How small can U³⁺ be?

The uranium ion U³⁺ has 89 electrons and a fixed nucleus, with H = Σᵢ(−½∇ᵢ² − 92/rᵢ) + W (continuum, nonrelativistic, atomic units), where W sums 1/rᵢⱼ over 3916 pairs. What do bounds on energies prove about ⟨Σrᵢ⟩, ⟨Σrᵢ²⟩ and ⟨Σ1/rᵢ²⟩ in an exact ground state, of energy E?

Bounds are rounded outwards (lower ones down, upper ones up), as are the two percentages that pin ⟨Σ1/rᵢ²⟩. The gap and percentages come from the printed numbers.

The Hartree–Fock determinant [Rn] 5f³ ⁴I° gives E ≤ −25663. So for an observable A and any number t, a lower bound L on H + tA gives, in the ground state, t⟨A⟩ ≥ L − E ≥ L + 25663. Smearing the 89 electrons to Gaussians of width s lowers their repulsion, and their difference from a screening charge (charges q shaped like exp(−r²/a²)) has a positive Coulomb energy. Dropping that square gives Onsager's inequality W ≥ Σᵢu(rᵢ) − D, with u(r) = maxₛ[Σq erf(r/√(a² + s²))/r − 1/(√(2π)s)] and D = ΣΣqq′/√(π(a² + a′²)). That leaves independent electrons, whose lowest levels we add up. At t = 0, (q, a) = (3.8, 0.023), (15.6, 0.086), (38.2, 0.27), (30.1, 0.87) gives D ≤ 9858.45 (the unrounded sum of self-energies near 250, 1129, 2156, 415 and cross terms near 751, 604, 148, 2373, 606, 1424). At a few radii, with one term for each Gaussian and the smeared electron's self-energy last, adding the terms as rounded:

r | best s | u(r) | screened charge 92 − ru
0.01 | 0.012 | 157 + 202 + 159 + 39 − 33 = 524 | 86.8
0.03 | 0.017 | 109 + 193 + 159 + 39 − 23 = 477 | 77.7
0.1 | 0.035 | 38.0 + 136.1 + 151.5 + 38.8 − 11.4 = 353.0 | 56.7
0.3 | 0.084 | 12.7 + 52.0 + 110.3 + 37.4 − 4.7 = 207.7 | 29.7
1 | 0.30 | 3.80 + 15.60 + 38.18 + 26.36 − 1.33 = 82.61 | 9.4
3 | 1.2 | 1.27 + 5.20 + 12.73 + 9.99 − 0.33 = 28.86 | 5.4

Lower bounds on the filled levels of −½∇² − 92/r + u are 1s² −3722.75, 2s² −651.41, 2p⁶ −632.09, 3s² −166.72, 3p⁶ −156.83, 3d¹⁰ −137.89, 4s² −43.59, 4p⁶ −38.95, 4d¹⁰ −30.17, 4f¹⁴ −17.98, 5s² −10.75, 5p⁶ −8.91, 5d¹⁰ −5.64, 6s² −2.76, 6p⁶ −2.24, 5f³ −1.89, so E ≥ −16224.47 − 9858.45 ≥ −26083. That gap, 420 or 1.6% of the upper bound's size, gets divided by t, so t can't be small, while a large t distorts the atom.

The virial theorem puts the kinetic energy at T ≤ 26083. Hardy's inequality gives ⟨Σ1/rᵢ²⟩ ≤ 8T ≤ 208664. Filling oscillator shells, 2 × 1.5 + 6 × 2.5 + 12 × 3.5 + 20 × 4.5 + 30 × 5.5 + 19 × 6.5 = 438.5, gives ⟨Σrᵢ²⟩ ≥ 438.5²/2T ≥ 3.6. Filling hydrogenic ones gives ⟨Σ1/rᵢ⟩ ≤ 2√((2/2 + 8/8 + 18/18 + 32/32 + 29/50)T) ≤ 692, so ⟨Σrᵢ⟩ ≥ 89²/692 ≥ 11.4. Adding tA to the one-electron potential, and refitting the screening, gives, around the best t:

A | t | L | ⟨A⟩
Σ1/rᵢ² | −0.02 | −27072 | ≤ 70450
Σ1/rᵢ² | −0.05 | −29001 | ≤ 66760
Σ1/rᵢ² | −0.1 | −35314 | ≤ 96510
Σ1/rᵢ² | 0.03 | −24876 | ≥ 26233
Σ1/rᵢ² | 0.07 | −23602 | ≥ 29442
Σ1/rᵢ² | 0.15 | −21722 | ≥ 26273
Σrᵢ | 50 | −24330 | ≥ 26.6
Σrᵢ | 100 | −22828 | ≥ 28.3
Σrᵢ | 200 | −20125 | ≥ 27.6
Σrᵢ² | 50 | −25080 | ≥ 11.6
Σrᵢ² | 100 | −24368 | ≥ 12.9
Σrᵢ² | 200 | −23213 | ≥ 12.2

With the term 100r², (q, a) = (2.4, 0.018), (9.1, 0.059), (24.7, 0.16), (52.8, 0.41) gives D ≤ 12224.61 and, per electron, the lower bounds 1s² −3676.92, 2s² −608.37, 2p⁶ −588.71, 3s² −126.78, 3p⁶ −116.72, 3d¹⁰ −97.29, 4s² −3.71, 4p⁶ 0.95, 4d¹⁰ 9.72, 4f¹⁴ 21.58, 5s² 44.34, 5p⁶ 46.69, 5d¹⁰ 50.87, 5f¹¹ 55.57, so H + tA ≥ −12143.23 − 12224.61 ≥ −24368. Hence ⟨Σrᵢ²⟩ ≥ (−24368 + 25663)/100 ≥ 12.9. Compared with t = 0, this filling has 8 more in 5f, with 2 fewer in 6s and 6 fewer in 6p.

With the term 100r, (q, a) = (2.5, 0.019), (9.6, 0.061), (27.9, 0.17), (49, 0.43) gives D ≤ 12225.06 and, per electron, the lower bounds 1s² −3675.70, 2s² −600.90, 2p⁶ −582.15, 3s² −112.53, 3p⁶ −103.01, 3d¹⁰ −84.79, 4s² 16.95, 4p⁶ 21.46, 4d¹⁰ 29.92, 4f¹⁴ 41.28, 5s² 65.42, 5p⁶ 67.66, 5d¹⁰ 71.70, 5f¹¹ 76.48, so H + tA ≥ −10602.26 − 12225.06 ≥ −22828. Hence ⟨Σrᵢ⟩ ≥ (−22828 + 25663)/100 ≥ 28.3.

The term −0.05/r² lowers the effective l of s states to √(¼ − 0.1) − ½ = −0.11. Then (q, a) = (3.6, 0.02), (15, 0.08), (38.2, 0.26), (30.8, 0.85) gives D ≤ 10026.96 and, per electron, the lower bounds 1s² −4840.43, 2s² −763.22, 2p⁶ −658.06, 3s² −191.56, 3p⁶ −162.17, 3d¹⁰ −139.80, 4s² −50.19, 4p⁶ −40.27, 4d¹⁰ −30.55, 4f¹⁴ −18.00, 5s² −12.53, 5p⁶ −9.25, 5d¹⁰ −5.72, 6s² −3.13, 6p⁶ −2.34, 5f³ −1.92, so H + tA ≥ −18973.12 − 10026.96 ≥ −29001. Hence ⟨Σ1/rᵢ²⟩ ≤ (−29001 + 25663)/(−0.05) ≤ 66760.

For comparison, per electron in the determinant's (not canonical) orbitals:

subshell | ⟨1/r²⟩ | ⟨r⟩ | ⟨r²⟩
1s | 16758 | 0.0164 | 0.000361
2s | 1901 | 0.0687 | 0.00553
2p | 635 | 0.0580 | 0.00406
3s | 446 | 0.171 | 0.0333
3p | 149 | 0.162 | 0.0304
3d | 87.6 | 0.141 | 0.0230
4s | 121 | 0.365 | 0.150
4p | 40.4 | 0.364 | 0.150
4d | 22.7 | 0.361 | 0.149
4f | 13.9 | 0.348 | 0.141
5s | 30.9 | 0.755 | 0.636
5p | 10.0 | 0.788 | 0.695
5d | 4.93 | 0.881 | 0.879
5f | 1.84 | 1.24 | 1.83
6s | 5.73 | 1.70 | 3.19
6p | 1.75 | 1.87 | 3.92
sum over all 89 | 44895 | 48.0 | 54.8

So ⟨Σ1/rᵢ²⟩, of which 1s supplies 75%, is pinned between 65% and 149% of the determinant's value. The bound on ⟨Σrᵢ⟩ reaches 59% (from T alone, 24%), and that on ⟨Σrᵢ²⟩, of which 6p supplies 43%, reaches 24% (from T alone, 6.6%). Neither gets an upper bound, since for t < 0 the energy is unbounded below.